A local average in the repulsive lattice gas on a two-dimensional net with coordination 4 and 6

The infinite net has sites A, B and C in each cell (x,y). The bonds are A–B(−1,−1), A–B(−1,1), A–C, A–C(0,−1), B–C, B–C(0,−1), C–C(0,1) and their translates, where a bare letter means cell 0. Each site holds n = 0 or 1 particles. The Boltzmann weight has a factor (2/5)^(nᵢnⱼ) for each bond and (3/2)^nᵢ for each site. Bound ⟨nᵢ⟩ on site B, averaged over the lattice's symmetries, in any periodic Gibbs state.

Bounds are rounded outwards (lower ones down, upper ones up), and the gaps between them come from the printed numbers.

Averaging over lattice symmetries keeps a state Gibbs. In a Gibbs state any finite set of free sites has Boltzmann probabilities given its boundary (the Dobrushin–Lanford–Ruelle equations), but the boundary's distribution is unknown. So any quantity's average lies between its least and greatest conditional mean, and terms that average to zero by symmetry may be added to it first. The tables give these conditional means, with one boundary state for each distinct row of means, and in each ⟨X⟩ is the wanted average.

Let site 0 = A be free, with the boundary 1 = B(−1,−1), 2 = B(−1,1), 3 = C, 4 = C(0,−1). Take X = n₀ and Y = (n₁ + n₂)/2. By symmetry ⟨X⟩ = ⟨Y⟩.
boundary | odds 0:1 | X | Y | X − (3/17)(X − Y) | X − (2/7)(X − Y)
0000 | 2:3 | 3/5 | 0 | 0.494 | 3/7
0001 | 5:3 | 3/8 | 0 | 0.309 | 0.268
0011 | 25:6 | 6/31 | 0 | 84/527 | 0.138
0100 | 5:3 | 3/8 | 1/2 | 0.397 | 0.411
0101 | 25:6 | 6/31 | 1/2 | 0.248 | 0.281
0111 | 125:12 | 12/137 | 1/2 | 0.160 | 0.205
1100 | 25:6 | 6/31 | 1 | 0.336 | 0.424
1101 | 125:12 | 12/137 | 1 | 0.249 | 0.348
1111 | 625:24 | 24/649 | 1 | 0.207 | 0.312
X − (3/17)(X − Y) is least at 0011, so ⟨X⟩ ≥ 84/527. X − (2/7)(X − Y) is greatest at 0000, so ⟨X⟩ ≤ 3/7.

Using every such identity gives a linear program for the boundary states' probabilities. Each row below adds one set of free sites, which replaces any that it contains. Gaps are relative to |⟨nᵢ⟩|, which is 0.357 at the last row's midpoint.
region added | unknowns | ⟨nᵢ⟩ ≥ | ⟨nᵢ⟩ ≤ | gap | time
each single site | 34 | 0.341 | 0.389 | 13% | <0.01 s
B(−1,−1), A | 60 | 0.345 | 0.368 | 6.4% | <0.01 s
C(0,−1), A | 164 | 0.349 | 0.364 | 4.2% | 0.03 s
C, C(0,1) | 248 | 0.350 | 0.363 | 3.6% | 0.05 s
A, B(−1,1), A(0,2) | 348 | 0.3529 | 0.3612 | 2.3% | 0.08 s
A, C, A(0,1) | 356 | 0.3533 | 0.3605 | 2.0% | 0.07 s
A, B, C, A(0,1) | 732 | 0.3549 | 0.3593 | 1.2% | 0.7 s
A, B, C, A(0,1), B(0,1) | 508 | 0.3550 | 0.3593 | 1.2% | 0.2 s
A, B, C, C(0,1), A(0,2), B(0,2) | 736 | 0.3552 | 0.3591 | 1.1% | 0.8 s
A, B, C, A(0,1), C(0,1), A(0,2), B(0,2) | 1,512 | 0.3553 | 0.3588 | 0.98% | 11 s

In row 7, the range is [0.0895, 0.5739] from one region and its own symmetries alone, [0.3384, 0.3789] with identities between single sites and [0.3543, 0.3599] with those between pairs. The largest shifts, in total variation, that each neighbour alone can cause in a site's distribution sum to as much as 6×9/40 = 1.35, so Dobrushin's criterion does not apply. With the weight (2/5)^(nᵢnⱼ) changed to w^(nᵢnⱼ), row 7 gives [0.2936, 0.3166] at w = 1/6, [0.3147, 0.3283] at w = 1/4, [0.4172, 0.4178] at w = 3/5 and [0.4747, 0.4748] at w = 3/4.